Ground-state bootstrap of two planar rotors with chiral coupling

The angles φⱼ have period 2π, and nⱼ = −i ∂/∂φⱼ has no cut-off. H = n₁² + n₂² + V, with
  V = cos 2φ₁ + 3 sin(φ₁ − φ₂) + cos 2φ₂.
Bound the ground energy E₀ on both sides.

Bounds are rounded outwards (lower ones down, upper ones up). Gaps and growth factors come from the printed numbers.

The ground state is invariant under (φ₁, φ₂) → (−φ₁, −φ₂ + π), (φ₁, φ₂) → (φ₁ + π, φ₂ + π) and (φ₁, φ₂) → (φ₂, φ₁ + π). For an angle θ, write i[H, θ] = 2κm with [θ, m] = i, and V′ = i[m, V]. The stationarity of m sin tθ is the recursion 2κt⟨m cos tθ m⟩ = ⟨V′ sin tθ⟩ − ½κt³⟨cos tθ⟩. For instance, at t = 1:
  θ = 2φ₁: κ = 4, m = 0.5n₁, V′ = −sin 2φ₁ + 1.5 cos(φ₁ − φ₂)
    ⟨m cos θ m⟩ = (−2 − 8⟨cos 2φ₁⟩ + 3⟨sin(φ₁ + φ₂)⟩ + 2⟨cos 4φ₁⟩ + 3⟨sin(3φ₁ − φ₂)⟩)/32
  θ = φ₁ − φ₂: κ = 2, m = 0.5n₁ − 0.5n₂, V′ = −sin 2φ₁ + 3 cos(φ₁ − φ₂) + sin 2φ₂
    ⟨m cos θ m⟩ = −0.25⟨cos(φ₁ + φ₂)⟩ − 0.25⟨cos(φ₁ − φ₂)⟩ + 0.125⟨cos(3φ₁ − φ₂)⟩ + 0.375⟨sin(2φ₁ − 2φ₂)⟩ + 0.125⟨cos(φ₁ − 3φ₂)⟩

For a real periodic F, H is the local energy ε = (H exp F)/exp F plus a positive form in the operators ∂ⱼ − ∂ⱼF. Take
  F = −0.16 cos 2φ₁ − 0.71 sin(φ₁ − φ₂) − 0.16 cos 2φ₂
  ∂₁F = 0.32 sin 2φ₁ − 0.71 cos(φ₁ − φ₂)
  ∂₂F = 0.71 cos(φ₁ − φ₂) + 0.32 sin 2φ₂
  ε = −0.6065 + 0.36 cos 2φ₁ + 1.58 sin(φ₁ − φ₂) + 0.36 cos 2φ₂ + 0.0512 cos 4φ₁ + 0.2272 sin(3φ₁ − φ₂) − 0.5041 cos(2φ₁ − 2φ₂) + 0.2272 sin(φ₁ − 3φ₂) + 0.0512 cos 4φ₂
A sum of squares proves ε ≥ −1.84, so E₀ ≥ −1.84.

At level L, an operator O combines products of up to L of V's exponentials, and of up to L − 1 with one nⱼ. Every state has ⟨O†O⟩ ≥ 0, and the ground state is stationary and has ⟨O†[H, O]⟩ ≥ 0 too. The least and greatest ⟨H⟩ that they allow bound E₀, by exactly checked semidefinite duals. The gap is from the lower bound to the best trial energy, relative to the energy gained from V, −E₀ ≈ 1.56.

L | operators | lower, from ⟨O†O⟩ alone | lower | upper | gap | seconds
1 | 9 | −1.84 | −1.74 | none | 0.12 | 0.1
2 | 35 | −1.584 | −1.5623 | 0.06 | 0.0019 | 0.3
3 | 85 | −1.5642 | −1.5594068 | −0.97 | 2.1×10⁻⁶ | 2

Trial states give E₀ ≤ −1.02 (a product state) and E₀ ≤ −1.5594036 (all |nⱼ| ≤ 15). The bootstrap's upper bound can't pass about −1.43, the ground energy with n shifted by (0, 0.5), whose commutators are the same. With constraints left out at level 2:

restriction | lower | distance from the best trial energy grows by
no exponential multiplies an nⱼ | −1.609 | ×17
only multiples of one term's angle | −1.5683 | ×3.1
no product of two exponentials | −1.595 | ×12
no new operator uses 2φ₁ or 2φ₂ | −1.601 | ×14
no new operator uses φ₁ − φ₂ | −1.604 | ×15

The constraints bound other means too. The last two columns are uncertified.

mean of | certified at level 2, with ⟨H⟩ ≤ the trial energy | an optimum of ⟨O†O⟩ ≥ 0 at level 1 | product state
sin(φ₁ − φ₂) | [−0.687, −0.667] | −0.68 | −0.56
cos 2φ₁ | [−0.1482, −0.1389] | −0.21 | −0.19
n₁² | [0.364, 0.394] | 0.31 | 0.51
n₁n₂ | [−0.337, −0.308] | −0.24 | 0 within 10⁻⁴

Second-order perturbation theory gives −2.500, which is provably too low. The harmonic approximation min V + ½Σω, with min V ≈ −3.606 and ω ≈ 2.11, 3.80, gives −0.651, which is provably too high.